Ground-state bootstrap of a soft mode with two components

On the whole of ℝ², with ħ = 1, H = ½(p_x² + p_y²) + V and
  V = −(x² + y²) + 0.5(x² + y²)² + 2x²y² − 0.25(x + y) + (x³ − 3xy²).
Bound the ground energy E₀ on both sides.

Bounds, including derived ones, are rounded outwards (lower ones down, upper ones up). Widths, growth factors and percentages come from the printed numbers, and keep two significant digits.

Expanded, V = 0.5x⁴ + 3x²y² + 0.5y⁴ + x³ − 3xy² − x² − y² − 0.25x − 0.25y. The partial derivatives of V are
  V_x = 2x³ + 6xy² + 3x² − 3y² − 2x − 0.25
  V_y = 6x²y + 2y³ − 6xy − 2y − 0.25
Stationarity, ⟨[H, O]⟩ = 0, gives
  O = xp_x: ⟨p_x²⟩ = 2⟨x⁴⟩ + 6⟨x²y²⟩ + 3⟨x³⟩ − 3⟨xy²⟩ − 2⟨x²⟩ − 0.25⟨x⟩
  O = yp_y: ⟨p_y²⟩ = 6⟨x²y²⟩ + 2⟨y⁴⟩ − 6⟨xy²⟩ − 2⟨y²⟩ − 0.25⟨y⟩
  O = p_x: 2⟨x³⟩ + 6⟨xy²⟩ + 3⟨x²⟩ − 3⟨y²⟩ − 2⟨x⟩ − 0.25 = 0
  O = p_y: 6⟨x²y⟩ + 2⟨y³⟩ − 6⟨xy⟩ − 2⟨y⟩ − 0.25 = 0
So E₀ = ⟨ε⟩, with ε = 1.5x⁴ + 9x²y² + 1.5y⁴ + 2.5x³ − 7.5xy² − 2x² − 2y² − 0.375x − 0.375y.

Every state has ⟨O†O⟩ ≥ 0, and the ground state also has ⟨O†[H, O]⟩ ≥ 0, as O cannot lower its energy. For O = ∂_x + W, with a polynomial W, these are ⟨P⟩ ≥ 0 and ⟨N⟩ ≥ 0, where
  P = xV_x + W² − W_x, N = ½V_xx − 2WV_x + 0.5|∇W|², and likewise in the other variables.

From below:
  O = ∂_x + 0.4 + 1.1x − 0.2y + 0.3x² + 0.2xy − 0.5y²: P₁ = 2.09x⁴ + 0.12x³y + 5.74x²y² − 0.2xy³ + 0.25y⁴ + 3.66x³ + 0.32x²y − 4.18xy² + 0.2y³ − 0.55x² − 0.28xy − 0.36y² + 0.03x − 0.36y − 0.94
  O = ∂_y − 0.4 + 0.2x + 1.3y + 0.2x² − 2.1xy + 0.1y²: P₂ = 0.04x⁴ − 0.84x³y + 10.45x²y² − 0.42xy³ + 2.01y⁴ + 0.08x³ − 0.32x²y − 11.42xy² + 0.26y³ − 0.12x² + 2.2xy − 0.39y² + 1.94x − 1.49y − 1.14
  ε − 0.5P₁ − 0.5P₂ = 0.435x⁴ + 0.36x³y + 0.905x²y² + 0.31xy³ + 0.37y⁴ + 0.63x³ + 0.3xy² − 0.23y³ − 1.665x² − 0.96xy − 1.625y² − 1.36x + 0.55y + 1.04
This equals −1.1 + vᵀGv, where the positive pivots of G's Gaussian elimination show that it is a sum of squares:
  v = (y², xy, x², y, x, 1), G = [0.37, 0.155, 0.38, −0.115, 0.26, −0.86; 0.155, 0.145, 0.18, −0.11, 0.13, −0.39; 0.38, 0.18, 0.435, −0.13, 0.315, −0.95; −0.115, −0.11, −0.13, 0.095, −0.09, 0.275; 0.26, 0.13, 0.315, −0.09, 0.235, −0.68; −0.86, −0.39, −0.95, 0.275, −0.68, 2.14], pivots ≈ 0.37, 0.080, 0.039, 0.011, 2.3×10⁻⁴, 0.017
Hence E₀ ≥ −1.1.

From above:
  O = ∂_x + 2.6x: N₃ = −10.4x⁴ − 31.2x²y² − 15.6x³ + 15.6xy² + 13.4x² + 3y² + 4.3x + 2.38
  O = ∂_y + 3.1y: N₄ = −37.2x²y² − 12.4y⁴ + 37.2xy² + 3x² + 15.4y² − 3x + 1.55y + 3.805
  −ε − 0.16N₃ − 0.13N₄ − 0.01V_x − 0.03V_y = 0.164x⁴ + 0.828x²y² + 0.112y⁴ − 0.024x³ − 0.18x²y + 0.108xy² − 0.06y³ − 0.564x² + 0.18xy − 0.452y² + 0.097x + 0.2335y − 0.86545
This equals −1.52 + vᵀGv:
  v = (y², xy, x², y, x, 1), G = [0.112, 0, 0.12, −0.03, −0.02, −0.25; 0, 0.588, 0, 0.074, −0.037, 0.08; 0.12, 0, 0.164, −0.053, −0.012, −0.3; −0.03, 0.074, −0.053, 0.048, 0.01, 0.11675; −0.02, −0.037, −0.012, 0.01, 0.036, 0.0485; −0.25, 0.08, −0.3, 0.11675, 0.0485, 0.65455], pivots ≈ 0.11, 0.59, 0.035, 0.018, 0.016, 0.033
Hence E₀ ≤ 1.52.

Give weight 1 to x and y and weight 2 to each momentum. Both conditions, for all O up to a total weight, and stationarity, for products of two such O, form a semidefinite program in the moments. Its least and greatest ⟨H⟩ bound E₀, and its duals are checked exactly. The width between the bounds is relative to the zero-point energy, E₀ − min V ≈ 3.79.

constraints | free moments | lower | upper | width | seconds
⟨V⟩ with position moments only | 14 | −3.5042 | none | — | 0.009
weight 2, without ⟨O†[H, O]⟩ ≥ 0 | 11 | −0.99 | none | — | 0.01
weight 2 (8 operators) | 17 | −0.99 | 1.36 | 0.62 | 0.02
weight 3 (16 operators) | 35 | 0.13 | 0.78 | 0.17 | 0.07
weight 4 (30 operators) | 52 | 0.2791 | 0.46 | 0.048 | 0.3
weight 5 (50 operators) | 85 | 0.283378 | 0.296 | 0.0033 | 2
weight 6 (80 operators) | 115 | 0.2834604 | 0.283520 | 1.6×10⁻⁵ | 10
weight 7 (120 operators) | 167 | 0.28346194 | 0.28346219 | 6.6×10⁻⁸ | 62

Trial states give E₀ ≤ 0.49 (Hartree product) and E₀ ≤ 0.28346198 (44 oscillator states a variable). The bootstrap's upper bound passes the first at weight 4.

With constraints left out at weight 5, each bound's distance from the opposite end of the best interval, [0.28346194, 0.28346198], grows by the factor in brackets:

restriction | lower | upper
momenta appear in no product | 0.11 (×2100) | 0.96 (×54)
no O above weight 2 mixes variables | 0.16 (×1500) | 0.85 (×45)
⟨O†[H, O]⟩ ≥ 0 only to weight 4, stationarity kept | 0.2791 (×52) | 0.46 (×14)
⟨O†O⟩ only to weight 4 | 0.28250 (×11) | 0.367 (×6.7)
no O of weight 5 acts on y | 0.2801 (×40) | 0.42 (×11)

The same constraints bound other means. The further columns are uncertified.

mean of | certified at weight 5 | a loose optimum at weight 2, without ⟨O†[H, O]⟩ ≥ 0 | Hartree product state
x | [−0.737, −0.675] | −0.42 | −1.45
y | [0.140, 0.153] | 0.29 | 0.011
x² | [1.380, 1.462] | 1.61 | 2.43
y² | [0.339, 0.359] | 0.97 | 0.11
xy | [0.0326, 0.0378] | 0.18 | −0.017
x⁴ | [4.17, 4.49] | 4.96 | 8.23
p_x² | [0.680, 0.710] | 0.42 | 0.93

The covariance of x and y is in [0.127, 0.151], so they are correlated. A Gaussian with variances 0.23 and 0.1, centred at (−1.5, 0.01), gives E₀ ≤ 0.550, above the best upper bound by 7.0% of the zero-point energy. The harmonic approximation min V + ½Σω, with min V ≈ −3.504 and ω ≈ 3.09, 5.77, gives 0.926, which is provably too high.